A three-state model of the dipole moment μ_z of AuCN, bounded by hand

AuCN is linear, in the order Au–C–N along z. It has Au–C = 1.94 Å and C–N = 1.16 Å. Take the Coulomb Hamiltonian Ĥ of 6 electrons (26 more are frozen) in 9 orbitals: 3π⁴ 8σ² of Hartree–Fock (RHF) in def2-TZVP (whose core potential replaces a further 60 electrons, not counted in the labels), and the span of their 6 most occupied MP2 natural virtuals. A is the dipole moment μ_z, Σqz over all charges q, about the centre of nuclear charge (in D).

Keep only the RHF determinant Φ and the normalized parts 3π² → 4π² of ĤΦ and 3π → 4π of AΦ. In that order, rounding defines a finite model. With rows separated by semicolons, the energy above Φ's, in 0.01 Eh, is
H = [0, 29, 0; 29, 133, −4; 0, −4, 78],
and A = −7.507 + 0.1B, with
B = [0, 0, 60; 0, −9, 73; 60, 73, −4].
Enclose ⟨B⟩ in the lowest eigenvector ψ of H, whose eigenvalue is E₀. Bounds are rounded outwards.

The bounds on s² and 2sΔ, and the second proof's energy U, are rounded up before they are used. Widths and the percentage come from the printed numbers.

Without its first row and column, H has Gershgorin discs that start at 133 − 4 = 129 and 78 − 4 = 74. By interlacing, its second eigenvalue is at least β = 74. The discs of B give −137 ≤ B ≤ 129. A trial vector with mean energy U and variance σ² is within an angle of ψ whose sine s obeys s² ≤ σ²/(σ² + (β − U)²). If B has mean b and variance Δ² in it, splitting ψ along and across it gives b − 2sΔ − s²(b + 137) ≤ ⟨B⟩ ≤ b + 2sΔ + s²(129 − b).

Φ itself has U = b = 0, σ² = 29² = 841 and Δ² = 60² = 3600. So s² ≤ 841/(841 + 74²) ≈ 0.134, 2sΔ ≤ 44.0, and ⟨B⟩ lies in [−63, 62].

First-order perturbation theory gives (1, −29/133, 0/78), and 20 times that rounds to v = (20, −4, 0). Then v·v = 416, Hv = (−116, 48, 16) and Bv = (0, 36, 908), so U = −2512/416 ≈ −6.03846, σ² = 16016/416 − U² ≈ 2.0370, b = −144/416 ≈ −0.346 and Δ² = 825760/416 − b² ≈ 1985. So s² ≤ 2.0370/(2.0370 + 80.038²) ≈ 0.000318, 2sΔ ≤ 1.59, and ⟨B⟩ lies in [−2.0, 1.3].

Correcting each entry but the first by its residual over H_ii − U gives (20, −4 − 23.8/139, −16/84), and 5 times that rounds to v = (100, −21, −1). Then v·v = 10442, Hv = (−609, 111, 6) and Bv = (−60, 116, 4471), so U = −63237/10442 ≈ −6.0560238, σ² = 383238/10442 − U² ≈ 0.026166, b = −12907/10442 ≈ −1.236 and Δ² = 20006897/10442 − b² ≈ 1914. So s² ≤ 0.026166/(0.026166 + 80.056²) ≈ 4.09×10⁻⁶, 2sΔ ≤ 0.177, and ⟨B⟩ lies in [−1.42, −1.05].

Correcting each entry but the first by its residual over H_ii − U gives (100, −21 + 16.2/139.1, −1 + 0.1/84.1), and 5 times that rounds to v = (500, −104, −5). Then v·v = 260841, Hv = (−3016, 688, 26) and Bv = (−300, 571, 22428), so U = −1579682/260841 ≈ −6.0561108, σ² = 9570276/260841 − U² ≈ 0.013597, b = −321524/260841 ≈ −1.233 and Δ² = 503431225/260841 − b² ≈ 1929. So s² ≤ 0.013597/(0.013597 + 80.056²) ≈ 2.13×10⁻⁶, 2sΔ ≤ 0.129, and ⟨B⟩ lies in [−1.37, −1.10].

A second proof needs no gap. If H + λB − L is positive, its mean in ψ gives λ⟨B⟩ ≥ L − E₀ ≥ L − U, with U = −6.05611 from the last v. Each L is just under the lowest eigenvalue of H + λB, found numerically, at the best of 12 round λ of each sign. For λ = 0.002 and L = −6.05876 that matrix is [6.05876, 29, 0.12; 29, 139.04076, −3.854; 0.12, −3.854, 84.05076]. Eliminating from the last row up, exactly but shown rounded, leaves [6.058589, 29.005502; 29.005502, 138.864042], and finally 6.058589 − 29.005502²/138.864042 ≈ 7×10⁻⁶. All pivots are positive, so ⟨B⟩ ≥ (−6.05876 + 6.05611)/0.002 = −1.325.

For λ = −0.002 and L = −6.05385 that matrix is [6.05385, 29, −0.12; 29, 139.07185, −4.146; −0.12, −4.146, 84.06185]. Eliminating from the last row up, exactly but shown rounded, leaves [6.053679, 28.994082; 28.994082, 138.867366], and finally 6.053679 − 28.994082²/138.867366 ≈ 1×10⁻⁵. All pivots are positive, so ⟨B⟩ ≤ (−6.05385 + 6.05611)/(−0.002) = −1.13.

The second proof's interval is 1.4 times narrower than the first proof's best. Together they put ⟨B⟩ in [−1.325, −1.13], and this model's ⟨A⟩ in [−7.6395, −7.62] D. Diagonalization (uncertified) gives E₀ = −6.05620, a second eigenvalue of 77.8 against β = 74, and ⟨B⟩ = −1.229, of whose size the width is 16%. With all ¹A₁ states of these orbitals, ⟨A⟩ would be −7.60; the bounds cover neither the truncation nor the rounding.